The saturation field of the periodic Anderson model on the simple cubic lattice

Spin-½ electrons move on an infinite three-dimensional lattice. Each site i also has a second orbital, labelled i′. The bond vectors, in the lattice basis, are (1,0,0), (0,1,0), (0,0,1). Each site has six bonds.

  H = −Σ_bonds t T_ij + Σ_sites [U₂ d_i′ − v T_ii′],

with T_ij = Σ_σ (c†_iσ c_jσ + h.c.), n_i = n_i↑ + n_i↓ and d_i = n_i↑ n_i↓. Here t = 1, U₂ = 2 and v = 0.5. There are n = 2 electrons per site. A field adds −ω times the total Sᶻ. What is the least ω = ω_c at which the state with all spins up is a ground state?

Bounds are rounded outwards (lower ones down, upper ones up), and Lanczos's values of Δ up. Percentages come from the printed bounds.

A lower bound on ω_c. The polarized state cannot hop, and is an eigenstate of H with energy 0 per site. If one flipped spin changes H by Δ, a dilute gas of them wins for ω < −Δ. Apply S⁻_i, summed over the cells R with phase exp(ik·R) at k = (π, π, π). Lanczos's recursion from this state has the diagonal elements 0, 1/49, ≈0.012420, ≈0.017984, ≈0.021718 and squared couplings 24.5, 174879/4802, ≈38.334, ≈34.905. Numbers marked ≈ are rounded from exact fractions, which the later steps use. Two vectors give Δ = 1/98 − √(1/9604 + 24.5) ≤ −4.9395, and further ones −7.7910, −9.4010 and −10.2283.
A larger basis has every configuration, up to translation, that H reaches in a few steps from a flip within one site. With 82 of them, the lowest Δ is about −3.971 at k = (0, 0, 0), −4.019 at (0, 0, π/2), −4.156 at (0, 0, π), −5.313 at (0, π, π/2), −6.143 at (0, π, π), −6.832 at (2π/3, 2π/3, 2π/3) and −7.851 at (π, π, π). At k = (π, π, π) the proved bounds are:
steps | configurations | ω_c is at least
1 | 22 | 5.0516
2 | 82 | 7.8514
3 | 214 | 9.4540
4 | 450 | 10.3236
5 | 822 | 10.8303
The flip can also fall apart. A hole at k = (π, π, π) changes H by at most −6.0413, and a distant down electron at k = (0, 0, 0) by at most −6.0311, so ω_c ≥ 12.0724, which is better.

An upper bound. Spread the terms of one cell of H − ωSᶻ − μ Σ (n_i + n_i′) over equivalent places in a cluster operator h. The whole is then a positive sum of symmetric copies of h, so if all spins up is lowest in each, it is an exact ground state. The table has the least ω for which this was proved, with each type of term's total shared equally and with the shares optimized. Sites are named by position, so 100 is the site at (1,0,0).
row | sites | bonds | equal weights | optimized | excess over 12.0724 | seconds
(a) | 000 001 | 1 | 12.073 | 12.073 | 0.0050% | <0.1
(b) | 000 001 010 | 2 | 12.797 | 12.073 | 0.0050% | 0.5
(c) | 000 001 010 011 | 4 | 12.073 | 12.073 | 0.0050% | 7
(d) | 000 001 010 100 | 3 | 13.921 | 12.073 | 0.0050% | 15

Row (a), with sites numbered from 1 as listed, has bonds 12. At ω = 12.08 and μ = 0.005, take
  h = −0.5(T_11′ + T_22′)/2 − 3 T_12 + 2(d_1′ + d_2′)/2 − 0.005(n_1 + n_2)/2 − 0.005(n_1′ + n_2′)/2 − 12.08(Sᶻ_1 + Sᶻ_2)/2 − 12.08(Sᶻ_1′ + Sᶻ_2′)/2.
All spins up has −12.09. With Sᶻ lower by ½, 1, 3/2, … the lowest levels exceed that by about 0.002, 0.004, 3.00, 6.04, 9.04, 12.08, 18.12, 24.16. So ω_c ≤ 12.08. The table's 12.073 has a separate certificate, not shown, with less rounded coefficients.

Once optimized, all rows tie. Result: 12.0724 ≤ ω_c ≤ 12.073. So no larger complex can lie more than 0.0006 per flip below the best of the trial states. The upper bound comes from the separate certificate for row (a).